Certified correlations of the spin-1 Heisenberg dimerized J₁–J₂ chain

Each cell n ∈ ℤ has spins aₙ and bₙ of length 1 (ħ = 1), and

H = Σₙ [aₙ·bₙ + 0.5 bₙ·aₙ₊₁ + 0.25 (aₙ·aₙ₊₁ + bₙ·bₙ₊₁)].

Bound the mean of O = aₙ·bₙ, averaged over n, in every ground state, and then other correlations.

Bounds are rounded outwards (lower ones down, upper ones up). Widths come from the printed bounds.

The spectrum of O runs from −2 to 1. A matrix-product state of bond dimension χ = 4 has energy at most U = −1.999999 per cell. A ground state of H is a trial state for H + tΣₙO, so if that operator's energy is at least L(t), then t⟨O⟩ ≥ L(t) − U.

For t = −0.25, that operator is the sum of the translates of

K = (2/3) a₂·b₂ + (1/12) a₃·b₃ + (1/6) b₁·a₂ + (1/3) b₂·a₃ + 0.25 a₂·a₃ + (1/6) b₁·b₂ + (1/12) b₂·b₃.

The lowest sectors of K begin at −1.498 for total spin 0, −1.5 for 1 and −1.447 for 2. So ⟨O⟩ ≤ (−1.5 + 1.999999)/(−0.25) ≤ −1.999.

Averaged over translations, any state's density matrix on the consecutive sites b₁, a₂, b₂, a₃, b₃, a₄, b₄ (written b₁…b₄) has equal marginals on its first and last five spins. Minimizing the energy over all such matrices, at round values of t picked with hindsight from the optimization below, gives:

t | L(t) | ⟨O⟩
−0.2 | −1.600001 | ≤ −1.99999
−0.1 | −1.800001 | ≤ −1.99998
−0.05 | −1.900001 | ≤ −1.99996
0.1 | −2.200001 | ≥ −2.00002
0.2 | −2.400001 | ≥ −2.00001
0.5 | −3.00001 | ≥ −2.00003

With t optimized for each side (in places only coarsely), and shown rounded, the interval is as follows. Each row rests on separate certificates, which are not printed. At infinite t, H drops out, which leaves a bound on O alone, such as an end of its spectrum. Widths are fractions of the operator's spectral range.

best cluster tried of each length, by L(0) | L(0) | best t found (lower, upper) | ⟨O⟩ | width | time
a₁…b₂ | −2.000001 | ∞, −0.22 | −2 to −1.99999 | 0.00033% | 0.7 s
b₁…b₃ | −2.000001 | ∞, −0.22 | −2 to −1.99999 | 0.00033% | 0.09 s
a₁…b₃ | −2.000001 | ∞, −0.27 | −2 to −1.99999 | 0.00033% | 1 s
b₁…b₄ | −2.000001 | ∞, −0.27 | −2 to −1.99999 | 0.00033% | 0.8 s

Without any U, b₁…b₄ allows −2 to 1; with U = −1.118 (χ = 1), −2 to −0.099; with U = −1.777 (χ = 2), −2 to −1.276.

The same method bounds other means. The last two columns, from the density matrix that gives L(0) and from the trial state, are uncertified.

operator | spectral range | proved on b₁…b₄ | width | at L(0) | trial state
aₙ·bₙ | 3 | −2 to −1.99999 | 0.00033% | −2.00000 | −2.00000
bₙ·aₙ₊₁ | 3 | −0.0021 to 0.0021 | 0.14% | 0.00002 | 0.0000
(aₙ·bₙ)² | 3 | 3.99998 to 4 | 0.00067% | 4.00000 | 4.00000
(bₙ·aₙ₊₁)² | 3 | 1.3320 to 1.3346 | 0.087% | 1.3333 | 1.3333

These averages over n have consequences. The spins aₙ and bₙ are entangled for at least some n, as −1.99999 < −1, the limit for separable states. The sign of ⟨bₙ·aₙ₊₁⟩ stays open.